An infinite chain with unequal bonds of SnC, with a cell of 9 bohr and model ions

The chain runs along x with period a = 9 bohr, and each cell holds Sn at (0, 0, 0) and C at (0.4, 0, 0), given as (x/a, y, z) with y and z in bohr. The atoms are clamped model ions, with Z = 4, r_c = 1.1 for Sn, and Z = 4, r_c = 0.74 for C. They repel as point charges, and attract an electron by −Z[erf(2r/r_c + 2) + erf(2r/r_c − 2)]/2r. Electrons, N = 8 per cell, move in all of three-dimensional space with kinetic energy p²/2 and repulsion 1/r (atomic units). Bound the ground-state energy per cell, e, in the limit of long periodic supercells. Then do the same for a second geometry (zigzag chain), with N = 8. That chain runs along x with period a = 6.8 bohr, and each cell holds Sn at (0, 1.05, 0) and C at (1/2, −1.05, 0), given as (x/a, y, z) with y and z in bohr.

Bounds are rounded outwards (lower ones down, upper ones up). Gaps, percentages and bounds on energy differences come from the printed numbers.

From below. Replace the repulsion by erf(r/s)/r with s = 1.8, which is smaller and has a positive Fourier transform. Its energy then lies above its tangent at any reference charge (Onsager). Neutralize each ion by Gaussian clouds ∝ exp(−r²/w²), with the charges Sn 2.2 (w = 2.1) + 1.8 (w = 2.7); C 2.3 (w = 1.5) + 1.7 (w = 1.6). The electrons become independent, and a cloud of charge q adds q erf(r/√(w² + s²))/r to its ion's potential, which makes it short-ranged:

r | 0.5 | 1 | 2 | 3 | 5
Sn | 1.0 | −0.13 | −0.66 | −0.21 | −0.015
C | 0.44 | −1.6 | −0.47 | −0.098 | −0.0023

The constants per cell are −N/(s√π) = −2.508 for the electrons' self-energy, −5.567 for the clouds', and 0.650 from the leftover repulsions Σqq′ erfc(d/√(w² + w′² + s²))/d between sites at distance d. They come from these pairs, at unrounded d:

pair | d | number per cell | energy
Sn–C | 3.600 | 1 | 0.577
Sn–C | 5.400 | 1 | 0.071
Sn–Sn | 9.000 | 1 | 0.002
others | – | – | 1×10⁻⁵

Neumann walls can only lower the levels, so cut space at a centred tube of cross-section 12 × 12. Outside it the potential exceeds −0.0038, so nothing there lies below the Fermi level, −0.110. Each screened ion's potential is negative from the walls on, so adding its mirror images lowers the potential inside and makes it periodic. Those bands are certified with 4580 cosine and plane waves, where a Schur complement for the others costs 0.0015, and on 15 k-points, where concavity in k costs 0.0022. With both allowances they sum to at least −2.257, and the occupied ones, with all but the farthest waves' part of that complement, are:

band | parity | near k = 0 | sampled range | electrons | energy
1 | even in y, even in z | −0.609 | −0.609 to −0.605 | 2 | −1.214
2 | even in y, even in z | −0.227 | −0.302 to −0.227 | 2 | −0.541
3 | even in y, even in z | −0.166 | −0.166 to 0.004 | 0.8 | −0.116
4 | odd in y, even in z | −0.126 | −0.126 to −0.105 | 1.6 | −0.191
5 | even in y, odd in z | −0.126 | −0.126 to −0.105 | 1.6 | −0.191
The energies total −2.253. Concavity, the farthest waves and rounding take off another 0.004.

From above. Take Bloch orbitals that vanish on the walls (4003 waves, periodic parts frozen around each of 5 k-points). Confining the electric field to the tube can only raise its energy (Thomson), which bounds the electrostatics by an Ewald sum over mirror images, whose cores only repel. The freezing damps exchange at separation r by no more than a factor 1 − (r/24)², and what lies beyond is negative and dropped.

trial state | kinetic | ions and Hartree ≤ | exchange ≤ | e ≤ | time
unpolarized | 2.873 | −8.631 | −1.896 | −7.65 | 3 s

The lower bound depends on the clouds as follows, each with its own s. The sums list the three constants in the order above, and gaps are relative to the trial state's exchange energy.

clouds | s | constants + bands | e ≥ | gap to −7.65, over 1.896 | time
points (w = 0) | 2.6 | −1.736 − 6.944 + 0.233 − 2.261 | −10.71 | 161% | 9 s
Sn 4 (w = 2.3); C 4 (w = 1.6) | 1.8 | −2.508 − 5.550 + 0.627 − 2.252 | −9.69 | 108% | 8 s
Sn 2.2 (w = 2.1) + 1.8 (w = 2.7); C 2.3 (w = 1.5) + 1.7 (w = 1.6) | 1.8 | −2.508 − 5.567 + 0.650 − 2.257 | −9.69 | 108% | 8 s

At fixed clouds, s trades two losses, measured here in the best trial state: the dropped repulsion erfc(r/s)/r, mirror images included, and the energy of the density's fluctuations about its mean.

s | dropped repulsion | fluctuations | constants + bands | e ≥
0.81 | 0.170 | 3.82 | −5.572 − 6.506 + 0.411 − 0.531 | −12.20
1.3 | 0.440 | 1.89 | −3.472 − 6.072 + 0.505 − 1.117 | −10.16
1.8 | 0.825 | 1.10 | −2.508 − 5.567 + 0.650 − 2.257 | −9.69
2.2 | 1.19 | 0.775 | −2.052 − 5.166 + 0.798 − 3.401 | −9.83
2.7 | 1.69 | 0.533 | −1.672 − 4.697 + 1.020 − 4.934 | −10.29

The walls can also be moved in. The spreads are the electrons' uncertified rms y and z.

tube | potential outside ≥ | e ≥ (Neumann) | spread | e ≤ (Dirichlet) | spread
7 × 7 | −0.16 | −10.03 | 1.50, 1.50 | −7.17 | 1.23, 1.23
10 × 10 | −0.018 | −9.72 | 1.51, 1.51 | −7.60 | 1.42, 1.42
12 × 12 | −0.0038 | −9.69 | 1.49, 1.49 | −7.65 | 1.47, 1.47

So −9.69 ≤ e ≤ −7.65, a gap of 0.255 per electron. Per cell it is 108% of the trial exchange energy and 27% of the upper bound's size. Narrowing the tube to 7 × 7 costs 0.34 below and 0.48 above. At s = 1.8 the two losses make up 40.4% and 53.9% of the gap, and the band sum's allowances 0.2%, which leaves 5.5% for the rest.

The second chain. With s = 1.8 and the clouds Sn 2.2 (w = 2.3) + 1.8 (w = 2.4); C 4 (w = 1.6), the pair terms include 0.743 from 2 Sn–C at 3.996, 0.026 from 1 Sn–Sn at 6.800 and 0.002 from 1 C–C at 6.800. In a tube of 14 × 12, the floor outside is −0.0031 and the bands fill to −0.0881:

band | parity | near k = 0 | sampled range | electrons | energy
1 | even in z | −0.648 | −0.648 to −0.618 | 2 | −1.268
2 | even in z | −0.247 | −0.384 to −0.247 | 2 | −0.639
3 | even in z | −0.201 | −0.205 to −0.152 | 2 | −0.372
4 | odd in z | −0.161 | −0.161 to −0.088 | 1.998 | −0.263
5 | even in z | −0.068 | −0.088 to −0.041 | 0.002 | −0.0002
The energies total −2.542. Concavity, the farthest waves and rounding take off another 0.003.

trial state | kinetic | ions and Hartree ≤ | exchange ≤ | e ≤ | time
unpolarized | 2.957 | −8.717 | −1.989 | −7.74 | 4 s

clouds | s | constants + bands | e ≥ | gap to −7.74, over 1.989 | time
points (w = 0) | 2.5 | −1.805 − 7.222 + 0.191 − 2.039 | −10.88 | 158% | 17 s
Sn 4 (w = 2.3); C 4 (w = 1.6) | 1.8 | −2.508 − 5.550 + 0.743 − 2.482 | −9.80 | 104% | 18 s
Sn 2.2 (w = 2.3) + 1.8 (w = 2.4); C 4 (w = 1.6) | 1.8 | −2.508 − 5.514 + 0.771 − 2.545 | −9.80 | 104% | 14 s

s | dropped repulsion | fluctuations | constants + bands | e ≥
0.81 | 0.183 | 3.74 | −5.572 − 6.401 + 0.457 − 0.611 | −12.13
1.3 | 0.477 | 1.82 | −3.472 − 5.994 + 0.580 − 1.264 | −10.15
1.8 | 0.906 | 1.04 | −2.508 − 5.514 + 0.771 − 2.545 | −9.80
2.2 | 1.32 | 0.724 | −2.052 − 5.129 + 0.968 − 3.812 | −10.03
2.7 | 1.90 | 0.490 | −1.672 − 4.673 + 1.268 − 5.512 | −10.59

tube | potential outside ≥ | e ≥ (Neumann) | spread | e ≤ (Dirichlet) | spread
9 × 7 | −0.16 | −10.03 | some at the floor | −7.40 | 1.59, 1.24
12 × 10 | −0.017 | −9.82 | 1.61, 1.46 | −7.71 | 1.72, 1.41
14 × 12 | −0.0031 | −9.80 | 1.57, 1.45 | −7.74 | 1.75, 1.46

So −9.80 ≤ e ≤ −7.74, a gap of 0.258 per electron. Per formula unit, the second energy minus the first lies between −2.15 and 1.95, though the upper bounds alone differ by −0.09.